Delsarte–Yudin bounds for 66 pure states on ℂP³ with the Gaussian core exp(−4r²)

N = 66 pure states of a system with 4 levels act as classical particles. Unit vectors x and y have the distance r = √(1 − |⟨x,y⟩|²). The energy E sums exp(−4r²) over all 2145 pairs, and E₀ is its minimum.

Bounds are rounded outwards (lower ones down, upper ones up). Gaps come from the printed bounds, and shares of the gap are rounded so that they add up.

With t = |⟨x,y⟩|², a pair has f(t) = exp(4t − 4). The zonal polynomials of ℂP³ are P₁ = (4t − 1)/3, P₂ = (15t² − 10t + 1)/6, P₃ = (56t³ − 63t² + 18t − 1)/10, P₄ = (210t⁴ − 336t³ + 168t² − 28t + 1)/15, … By the addition theorem, each structure factor S_k = 1 + (1/33) Σ_pairs P_k(t) is a sum of squares. For h = Σ c_k P_k,
E = 2178 c₀ − 33 h(1) + Σ_pairs (f − h) + 33 Σ_(k≥1) c_k S_k,
so E₀ ≥ 2178 c₀ − 33 h(1) if h ≤ f and c₁, c₂, … ≥ 0.

Where should h touch f? The uniform moments are ⟨t^j⟩ = 1/4, 1/10, 1/20, 1/35, … If S₁ to S_m vanished, a particle's 65 partners would have Σ t^j = 66⟨t^j⟩ − 1 = 31/2, 28/5, 23/10, 31/35, … up to j = m. Rule m, the Gauss or Radau quadrature for these sums, puts w partners at each root t of a polynomial. As f's derivatives are nonnegative, its Hermite interpolant there is an h ≤ f. Each has c_k ≥ 0, and proves E₀ ≥ 33 Σ w f. The last column is the rule's own 1 + Σ w P_(m+1)(t), which no real configuration can make negative. All entries are calculated from the unrounded t and w.
m | polynomial | t (w) | f(t) | lower bound | S_(m+1)
1 | 130t − 31 | 0.238 (65) | 0.04754 | 101.9 | −4.8
2 | t(155t − 56) | 0 (22.1), 0.361 (42.9) | 0.01832, 0.07770 | 123.36 | −1.5
3 | 375t² − 190t + 13 | 0.082 (35.31), 0.425 (29.69) | 0.02538, 0.1003 | 127.842 | 1.2
At m = 4, the rule has a root outside (0, 1). Rule 3 has S₅ = 2.1, S₆ = −0.024, S₇ = 1.2, S₈ = 1.3, S₉ = 0.86.

For an explicit h of degree 3, round the nodes to 0.1, 0.1, 0.4, 0.4 (doubled where h is tangent). Calculated unrounded and shown to 6 decimals, f's divided differences are
order 0: 0.027324, 0.027324, 0.090718, 0.090718
order 1: 0.109295, 0.211314, 0.362872
order 2: 0.340064, 0.505192
order 3: 0.550428
h = 0.027324 + 0.109295(t − 0.1) + 0.340064(t − 0.1)² + 0.550428(t − 0.1)²(t − 0.4)
= 0.017593 + 0.090821t + 0.009807t² + 0.550428t³
= 0.0688 + 0.249942 P₁ + 0.251615 P₂ + 0.098291 P₃.
Here f − h = (t − 0.1)²(t − 0.4)² f⁽⁴⁾(ξ)/24 ≥ 0, h(1) = 0.66865 and E₀ ≥ 127.78.

Rule 3 violates S₆ ≥ 0. Linear programs go further, with h ≤ f proved in interval arithmetic.
degree | k > 3 held at S_k ≈ 0 | nearest shells t (w) with w ≥ 0.01, uncertified | lower bound | next S_k ≤ −0.002 (k ≤ 16) | seconds
6 | 6 | 0 (0.32), 0.083 (35.06), 0.425 (29.62) | 127.848 | – | 0.07

The best of 646 numerical descents has, numerically, 66 inequivalent sites, with t from 9×10⁻⁵ to 0.556. Its verified energy gives 127.848 ≤ E₀ ≤ 128.356. Random positions average 153.21, so the correlation energy (the amount that the upper bound saves) is 24.85. Relative to the correlation energy, the gap is 106% at degree 1, 20% at 2, 2.1% at 3 and 2.0% at 6.

Of the remaining gap of 0.508, Σ (f − h) supplies 57.1% (all shares are uncertified, and from unrounded values). Here the trial's pairs are assigned to the relaxed optimum's nearest shell in t:
r | partners, relaxed | partners, trial | share of gap
0.758 | 29.6 | 29.15 | 44.1%
0.958 | 35.1 | 26.67 | 12.0%
1.000 | 0.32 | 9.18 | 1.0%
The S_k supply 42.9%. Forbidding P_k at degree 6 adds the last column to the relative gap. A 0 means zero within the solvers' tolerance.
k | c_k | relaxed S_k | trial S_k | share of gap | loss
1 | 0.251 | 0 | 2.9×10⁻⁵ | under 0.1% | 315%
2 | 0.255 | 0 | 0.00054 | 0.9% | 99%
3 | 0.0980 | 0 | 0.011 | 6.9% | 16%
4 | 0 | 1.2 | 1.5 | 0% | 0
5 | 0 | 2.1 | 1.3 | 0% | 0
6 | 0.00763 | 0 | 0.71 | 35.1% | 0.024%

No slack term can exceed the gap, so a ground state has S₁ ≤ 0.508/(33c₁) ≤ 0.062.